A lower bound from overlapping impurity models for zethrene in the Hubbard model

The molecule is C₂₄H₁₄, with the SMILES c1cc2cccc3c4cc5cccc6cccc(c4cc(c1)c23)c65. Its 24 carbons, numbered in that order, have one π orbital each, and the 29 bonds are 1–2–…–22, 1–22, 3–23, 7–23, 8–19, 10–24, 14–24, 18–24 and 21–23. The Hamiltonian is H = −Σ tᵢⱼhᵢⱼ + U Σ nᵢ↑nᵢ↓, where hᵢⱼ = Σσ (c†ᵢσ cⱼσ + h.c.) hops along a bond. The hopping tᵢⱼ is 1.1 on 8–9 and 19–20, 0.9 on 7–8, 8–19, 9–10, 18–19 and 20–21, and 1 on the other bonds, with U = 2.

We bound E₀, the lowest energy of this finite lattice model with 24 π electrons, by writing H as small impurity models plus free electrons.

Bounds are rounded outwards (lower ones down, upper ones up). Gaps and their percentages come from the printed numbers.

The Hückel levels are ±2.542, ±2.346, ±1.882, ±1.787, ±1.667, ±1.399, ±1.173, ±1 (twice), ±0.996, ±0.775 and ±0.257, so 24 free electrons close a shell below a gap of 0.514. The best determinant found, which breaks spin symmetry with |n↑ − n↓| up to 0.25, gives −21.663 and a matrix-product state of bond dimension 320 gives E₀ ≤ −23.172. The difference, 1.509, serves as the correlation energy.

Let P be the spin-summed density matrix of free electrons at a temperature τ. For τ = 0.5, the best of seven tried for single atoms, the chemical potential is 0.00 and the occupations, each rounded from its full value, are 1.99, 1.98, 1.95 (×2), 1.93, 1.89, 1.83, 1.76 (×3), 1.65, 1.25, 0.75, 0.35, 0.24 (×3), 0.17, 0.11, 0.07, 0.05 (×2), 0.02 and 0.01. In P, atom i is tied to just one other orbital, its bath fᵢ ∝ Σ Pᵢⱼcⱼ over j ≠ i. Since 2n↑n↓ = (n − 1)² + (n − 1), we take from H, for each atom, the two-orbital piece (nᵢ − 1)² − vΣσ(c†ᵢσfᵢσ + h.c.), with fᵢ normalized. What remains has no interaction, and the lowest energies of all the parts add up to a lower bound, although the fᵢ overlap. A piece's lowest energy is 0.5 − √(0.25 + 4v²). Below, fᵢ is row i of 100P, rounded and without its smallest entries, for the first of the equivalent atoms; v is tuned; and the slack is the piece's mean in the symmetry-averaged trial state less its bound.

atoms | fᵢ ∝ | v | energy ≥ | slack
1, 12 | 58c₂ + 58c₂₂ − 14c₂₃ − 7c₄ − 6c₂₀ + 4c₆ + 3c₈ | 0.55 | −0.7084 | 0.045
2, 13 | 58c₁ + 51c₃ − 15c₂₁ − 7c₅ − 3c₇ + 3c₁₉ | 0.42 | −0.4776 | 0.080
3, 14 | 51c₂ + 51c₄ + 47c₂₃ − 15c₆ − 14c₂₂ − 3c₈ − 3c₂₀ | 0.72 | −1.0244 | 0.048
4, 15 | 58c₅ + 51c₃ − 15c₇ − 7c₁ + 3c₉ − 3c₂₁ | 0.42 | −0.4776 | 0.075
5, 16 | 58c₄ + 58c₆ − 15c₂₃ − 7c₂ − 6c₈ + 4c₂₂ + 3c₂₀ | 0.56 | −0.7266 | 0.044
6, 17 | 58c₅ + 53c₇ − 15c₃ − 8c₉ − 5c₂₁ + 4c₁ − 4c₁₉ | 0.43 | −0.4948 | 0.074
7, 18 | 53c₆ + 49c₂₃ + 41c₈ − 15c₄ − 12c₂₀ − 5c₁₀ − 5c₂₂ − 3c₂ | 0.53 | −0.6721 | 0.068
8, 19 | 60c₉ + 42c₁₉ + 41c₇ − 11c₂₁ − 11c₂₄ − 7c₁₁ − 6c₅ − 4c₁₇ + 3c₁ − 3c₃ + 3c₁₃ | 0.59 | −0.7816 | 0.068
9, 20 | 60c₈ + 46c₁₀ − 12c₁₈ − 8c₆ − 6c₁₂ − 6c₂₀ − 6c₂₃ + 3c₄ − 3c₁₄ + 3c₁₆ | 0.39 | −0.4265 | 0.091
10, 21 | 52c₁₁ + 48c₂₄ + 46c₉ − 15c₁₃ − 11c₁₉ − 5c₇ − 5c₁₇ − 3c₁₅ + 3c₂₁ | 0.56 | −0.7266 | 0.068
11, 22 | 58c₁₂ + 52c₁₀ − 14c₁₄ − 7c₈ − 5c₁₈ + 4c₁₆ | 0.46 | −0.5471 | 0.082
23, 24 | 49c₇ + 48c₂₁ + 47c₃ − 15c₅ − 14c₁ − 11c₁₉ − 6c₉ | 0.57 | −0.7449 | 0.056

The 24 pieces add up to at least −15.6164. H's one-body matrix less theirs has eigenvalues e = ±1.3082, ±1.0601, ±0.6553, ±0.6341, ±0.5394, ±0.3105, ±0.1969, ±0.0606, ±0.0269, ±0.0022, ±0.0016 and ±0.0001, and the remainder is Σ e(n − 1) over those orbitals. With 24 electrons Σ e(n − 1) is at least −9.592, so E₀ ≥ −9.592 − 15.6164 = −25.2084. The 24 pieces' slacks add up to 1.598, which is 78% of the 2.0364 between this and the upper bound. The pieces take so much hopping that the gap at the Fermi level shrinks from 0.514 to almost nothing in the remainder.

With P unrounded, τ sets how far the baths reach. A piece can also be a bond with its baths (orthogonalized to it and each other), any one-body terms and tuned shares of U. Each bound is found and verified in about 0.5 s for atoms and 2.2 s for bonds, and gaps are shares of the correlation energy.

τ | neighbours' share of Σ Pᵢⱼ², i ≠ j | E₀ ≥ from 24 atoms | gap | E₀ ≥ from 29 bonds | gap
0.1 | 86% | −26.320 | 209% | −24.563 | 92%
0.2 | 88% | −25.750 | 171% | −24.407 | 82%
0.3 | 91% | −25.412 | 148% | −24.273 | 73%
0.5 | 95% | −25.182 | 133% | −24.082 | 60%
0.7 | 97% | −25.281 | 140% | −24.033 | 57%
1 | 99% | −25.592 | 160% | −24.116 | 63%
2 | 99.9% | −26.197 | 200% | −24.392 | 81%

Without baths, the bounds and gaps are −33.649 (694%) for atoms, −30.800 (506%) for bonds, −27.510 (287%) for triples and −25.303 (141%) for connected sets of four. At best, −24.033 ≤ E₀ ≤ −23.172. At other U, the best of those temperatures give:

U | best determinant | E₀ ≤ | τ | E₀ ≥ from atoms | gap | τ | E₀ ≥ from bonds | gap
1 | −27.648 | −28.019 | 0.3 | −28.882 | 233% | 0.1 | −28.392 | 101%
4 | −13.114 | −15.911 | 1 | −19.635 | 133% | 1 | −17.362 | 52%
8 | −6.961 | −8.950 | 2 | −12.797 | 193% | 2 | −10.254 | 66%